A donor in a parabolic well and a perpendicular magnetic field

The confinement has ω_z = 0.1, and B = 3 lies along z. In effective atomic units and without spin, H = ½(p + A)² + 0.005z² − 1/r, with A = (−1.5y, 1.5x, 0). Enclose E, the lowest level with L_z = m = −1 and even parity under z → −z, in the 3D continuum.

Bounds, including intermediate ones, are rounded outwards (lower ones down, upper ones up). Gaps and percentages come from the printed numbers.

In this sector H = H₀ − 1/r with H₀ = ½p² + 1.125ρ² + 0.005z² − 1.5, where ρ² = x² + y². Its transverse frequency is 1.5. Its spectrum in the sector starts at E₀ = 2·1.5 + 0.5·0.1 − 1.5 = 1.55.

Dropping the harmonic terms leaves the Coulomb level n = 2, so E ≥ −1/8 − 1.5. By the diamagnetic inequality, 0.285(p + A)² − 1/r ≥ −0.5/0.57. The rest of H is at least 0.6777, so E ≥ −0.1995. The tangent 1.125ρ² ≥ 1.4309 − 0.455/ρ² turns |m| = 1 into 0.3 and n into 1.3, so dropping the well in z, E ≥ −0.3650. Giving 0.13p² to the attraction puts its level n = 2 at −0.125/0.26. Then H₀ − 0.13p² starts at 3.05·√0.74 − 1.5 ≥ 1.1237. Together, E ≥ 0.6429. From above, the trial function r e^(−λr) with nℓ = 2p has ⟨H⟩ = 0.5λ² − 0.5λ − 1.5 + 6.7575/λ², and λ = 2.1 gives E ≤ 1.1874.

To prove E ≥ ε, show that H − ε has no negative eigenvalue. For a share t of the kinetic energy, write H − ε = [t(p² + λ²)/2 − 1/r] + W. The bracket is diagonal in the Sturmians, which are Coulomb functions with the common exponent λ and ⟨1/r⟩ = 1. Its entries are tλn − 1, with n = radial nodes + ℓ + 1, so only the first few are negative. If W ≥ 0, then W ≥ WP(PWP)⁻¹PW for any projector P (Aronszajn), and with P on a few Sturmians that leaves a finite matrix. For one function φ, with w = ⟨s, Wφ⟩ on each Sturmian s, the determinant changes sign, so that one negative eigenvalue is lifted, if ⟨φ, Wφ⟩ + Σw²/(tλn − 1) < 0. Sturmians left out of a table have w = 0.

Take t = 0.205, λ = 2.2 and ε = 0.716. Then H₀ − 0.1025p² starts at 3.05·√0.795 − 1.5 ≥ 1.2194. That is at least ε + tλ²/2 = 1.2121, so W ≥ 0. For the single Sturmian φ with nℓ = 2p,
  Wφ = [3.498/r − 4.636 + 1.125ρ² + 0.005z²]φ.
The table has each operator's element between s and φ at λ = 1. By scaling, w is their sum with the weights −4.636/2.2 ≈ −2.10727, 1.125/2.2³ ≈ 0.105654 and 0.005/2.2³ ≈ 4.69572e-4, plus 3.498 for s = φ.
s (nℓ) | overlap | ρ² | z² | w | tλn − 1 | w²/(tλn − 1)
2p | 2 | 12 | 3 | 0.5527 | −0.098 | −3.117
3p | −1 | −18 | −9/2 | 0.2034 | 0.353 | 0.1172
4p | 0 | 18√10/5 | 9√10/10 | 1.204 | 0.804 | 1.803
4f | 0 | −8√15/5 | 8√15/5 | −0.6518 | 0.804 | 0.5284
5p | 0 | −6√5/5 | −3√5/10 | −0.2838 | 1.255 | 0.06418
5f | 0 | 2√30/5 | −2√30/5 | 0.2304 | 1.255 | 0.04230
The last column and ⟨φ, Wφ⟩ = 0.5527 add up to −0.0092 < 0. That lifts the bracket's only negative entry, so E ≥ 0.716.

Now P takes all Sturmians with n ≤ N. The upper bound is Rayleigh–Ritz's in the same shells, with its own λ, and both are checked in interval arithmetic.
N | functions | λ | t | lower | upper | gap/binding | seconds, given λ
2 | 1 | 2.3 | 0.193 | 0.719 | 1.19 | 0.63 | 0.01
3 | 2 | 3 | 0.133 | 0.741 | 1.00 | 0.35 | 0.01
4 | 4 | 2.5 | 0.165 | 0.768 | 0.863 | 0.13 | 0.01
6 | 9 | 3 | 0.125 | 0.786 | 0.815 | 0.039 | 0.01
8 | 16 | 3 | 0.1235 | 0.7991 | 0.8046 | 0.0073 | 0.02
11 | 30 | 3 | 0.123 | 0.80122 | 0.80226 | 0.0014 | 0.02
15 | 56 | 4 | 0.0783 | 0.801600 | 0.801673 | 9.8e-5 | 0.02
21 | 110 | 4 | 0.07831 | 0.80163269 | 0.80163434 | 2.2e-6 | 0.06
29 | 210 | 4 | 0.07831 | 0.801633569 | 0.801633585 | 2.1e-8 | 0.2
The binding energy obeys 0.748366415 ≤ E₀ − E ≤ 0.748366431, and relative gaps use its lower end. The earlier lower bounds fall short of the best upper one by 324% (free atom), 134% (diamagnetic inequality), 156% (tangent), 21% (shared kinetic energy) and 11% (one-function projection).

Keeping only the lowest angular momenta, at N = 15 and the same λ, with t searched afresh:
max ℓ | its weight in ψ at N = 29 (uncertified) | lower | upper
1 | 0.8855 | 0.756 | 0.95
3 | 0.0967 | 0.791 | 0.833
5 | 0.0146 | 0.7988 | 0.8093
7 | 0.0025 | 0.80079 | 0.8037
9 | 4.8e-4 | 0.80139 | 0.80216

The best Ritz function's moments (uncertified), with the first trial's in brackets, are ⟨1/r⟩ ≈ 0.858 (1.05), ⟨ρ²⟩ ≈ 1.21 (1.36) and ⟨z²⟩ ≈ 1.01 (0.340).

Other levels, bounded the same way:
sector | level | lower | upper | level − E ≥ | ≤
m = 0, even in z | 1 | 0.33797 | 0.33803 | −0.46367 | −0.46360
m = 0, odd in z | 1 | 1.20796 | 1.20797 | 0.40632 | 0.40634
m = −1, odd in z | 1 | 1.26688 | 1.26689 | 0.46524 | 0.46526

The sector's lowest level of H + gρ² is concave in g, and its slope is the mean ⟨ρ²⟩. So the chords between lower bounds at ±g and E ≤ 0.801633585 enclose that mean.
g | lower at g | lower at −g | mean ≥ | ≤
0.3 | 1.144217793 | 0.412801501 | 1.14 | 1.30
0.03 | 0.837681067 | 0.765133267 | 1.201 | 1.217
0.003 | 0.805258404 | 0.798004178 | 1.2082 | 1.2099
The magnetic moment is −dE/dB = 0.5 − 0.75⟨ρ²⟩, so it lies between −0.4075 and −0.4061.